Onsager's lower bound for Th¹⁹⁺

The thorium ion Th¹⁹⁺ has 71 electrons and a fixed nucleus, with H = Σᵢ(−½∇ᵢ² − 90/rᵢ) + W (continuum, nonrelativistic, atomic units), where W sums 1/rᵢⱼ over 2485 pairs. Bound its lowest energy E by replacing W with a one-electron potential.

Bounds are rounded outwards (lower ones down, upper ones up). Gaps and percentages come from the printed numbers.

The Hartree–Fock determinant [Xe] 4f¹⁴ 5d³ ⁴F gives E ≤ −24237. Its repulsion, 8005, is a spherical Hartree energy of 8407 less X = 402 for exchange and self-interaction. Dropping W leaves hydrogenic shells with 2, 8, 18, 32 and 11 electrons, so E ≥ −90²(2/2 + 8/8 + 18/18 + 32/32 + 11/50) = −34182.

Smear each electron into a unit cloud ∝ exp(−|x − xᵢ|²/s²). By Newton's theorem two clouds repel by at most 1/rᵢⱼ, and the 71 clouds minus any screening charge σ have positive Coulomb energy, a square that we drop. If σ is a sum of Gaussians with charges q and radii a,

W ≥ Σᵢu(rᵢ) − D,  u(r) = Σq erf(r/√(a² + s²))/r − 1/(√(2π)s),  D = ΣΣqq′/√(π(a² + a′²)).

The electrons are now independent, so E is at least the sum of the 71 lowest levels of −½∇² − 90/r + u, less D. One Gaussian, with q = 58.3, a = 0.19 and s = 0.052, makes u = 58.3 erf(r/√0.038804)/r − 1/(0.052√(2π)) and D = 58.3²/(0.19√(2π)) ≤ 7136.64. Sturm counts bound the levels from below, per electron: 1s² −3724.79, 2s² −700.37, 2p⁶ −696.45, 3s² −185.48, 3p⁶ −178.97, 3d¹⁰ −164.80, 4s² −70.56, 4p⁶ −66.36, 4d¹⁰ −57.42, 4f¹⁴ −42.69, 5s² −41.51, 5p⁶ −39.68, 5d³ −35.99, so E ≥ −18262.01 − 7136.64 ≥ −25399.

Mean radii run from 0.017 to 0.83, so let each electron take, at each r, the allowed s that makes u largest. Each row refits the parameters (the first four rows start from the later ones), and its gap is measured from −24237.

Gaussians in σ | total charge | allowed widths | E ≥ | gap | gap/X | seconds
1 | 58.3 | 0.052 | −25399 | 1162 | 2.89 | 1
5 | 71.15 | 0.042 | −25002 | 765 | 1.90 | 0.9
4 | 71 | 0.025, 0.082 | −24754 | 517 | 1.29 | 1
5 | 71 | 0.019, 0.044, 0.11 | −24690 | 453 | 1.13 | 1
1 | 56 | all | −25189 | 952 | 2.37 | 0.7
2 | 67 | all | −24678 | 441 | 1.10 | 0.9
3 | 68.8 | all | −24634 | 397 | 0.988 | 2
4 | 70.8 | all | −24626 | 389 | 0.968 | 3
5 | 71 | all | −24625 | 388 | 0.965 | 3

Of the first row's gap, more Gaussians alone remove 34%, free widths alone 18%, and both 67%.

With the single width 0.042, (q, a) = (0.85, 0.042), (5.4, 0.054), (15.3, 0.11), (32.3, 0.28), (17.3, 0.61) gives D ≤ 7988.39 and, per electron, the lower bounds 1s² −3651.26, 2s² −655.43, 2p⁶ −644.27, 3s² −176.87, 3p⁶ −168.24, 3d¹⁰ −148.74, 4s² −59.43, 4p⁶ −55.16, 4d¹⁰ −46.36, 4f¹⁴ −33.79, 5s² −29.28, 5p⁶ −27.55, 5d³ −24.30, so E ≥ −17012.82 − 7988.39 ≥ −25002.

The last row's (q, a) = (1.6, 0.016), (5.5, 0.044), (14.6, 0.11), (33, 0.28), (16.3, 0.63) gives D ≤ 8294.37 (the unrounded sum of self-energies near 63.8, 274, 773, 1552, 168 and cross terms near 212, 237, 212, 46.7, 765, 723, 160, 1807, 420, 880). At a few radii, with one term for each Gaussian and the smeared electron's self-energy last, adding the terms as rounded:

r | best s | u(r) | screened charge 90 − ru
0.01 | 0.012 | 83 + 134 + 148 + 133 + 29 − 33 = 494 | 85.1
0.03 | 0.017 | 50 + 116 + 145 + 132 + 29 − 23 = 449 | 76.5
0.1 | 0.037 | 16.0 + 54.2 + 113.4 + 126.5 + 28.9 − 10.8 = 328.2 | 57.2
0.3 | 0.086 | 5.3 + 18.3 + 48.6 + 93.8 + 26.9 − 4.6 = 188.3 | 33.5
1 | 0.34 | 1.60 + 5.50 + 14.60 + 32.96 + 15.51 − 1.17 = 69.00 | 21.0

Its lowest levels, beside those of the bare nucleus:

subshell | electrons | −90²/2n² | level ≥ | running sum
1s | 2 | −4050 | −3571.34 | −7142.68
2s | 2 | −1013 | −634.26 | −8411.20
2p | 6 | −1013 | −615.47 | −12104.02
3s | 2 | −450 | −171.58 | −12447.18
3p | 6 | −450 | −162.09 | −13419.72
3d | 10 | −450 | −143.95 | −14859.22
4s | 2 | −253 | −54.64 | −14968.50
4p | 6 | −253 | −50.19 | −15269.64
4d | 10 | −253 | −41.78 | −15687.44
4f | 14 | −253 | −30.06 | −16108.28
5s | 2 | −162 | −22.57 | −16153.42
5p | 6 | −162 | −20.73 | −16277.80
5d | 3 | −162 | −17.39 | −16329.97

So E ≥ −16329.97 − 8294.37 ≥ −24625, and the gap of 388 is 1.6% of the upper bound's size and 4.8% of the repulsion. Deleting each Gaussian in turn, without refitting, costs 63, 349, 1071, 1885 and 180.

Evaluating each step in the determinant splits the gap (uncertified):

source | first row | last row
smearing | 488 | 168
square: clouds about their spherical mean | 292 | 215
square: that mean minus σ | 313 | 1
the rest: orbital relaxation, mesh and rounding | 69 | 4

The hole energy, u minus the potential of σ, stands in for exchange. Per electron:

orbital | ⟨r⟩ | s there | exchange | hole energy | ratio
1s | 0.017 | 0.013 | −31.7 | −48.1 | 1.5
2s | 0.070 | 0.029 | −13.2 | −22.9 | 1.7
2p | 0.059 | 0.025 | −13.2 | −25.5 | 1.9
3s | 0.18 | 0.056 | −6.80 | −12.3 | 1.8
3p | 0.17 | 0.054 | −6.67 | −13.0 | 1.9
3d | 0.14 | 0.046 | −6.51 | −13.7 | 2.1
4s | 0.37 | 0.10 | −3.67 | −6.62 | 1.8
4p | 0.37 | 0.10 | −3.52 | −6.70 | 1.9
4d | 0.37 | 0.10 | −3.23 | −6.68 | 2.1
4f | 0.36 | 0.10 | −2.82 | −6.55 | 2.3
5s | 0.75 | 0.24 | −1.47 | −3.07 | 2.1
5p | 0.77 | 0.25 | −1.29 | −2.98 | 2.3
5d | 0.83 | 0.27 | −1.18 | −2.76 | 2.3

Summed over the determinant's electrons, hole energies overshoot exchange by 33, 93, 121, 112 and 18 in shells n = 1, 2, 3, 4 and 5. The gap is 23 times the 5d orbital's binding energy, 16.6, far too coarse for ionization energies.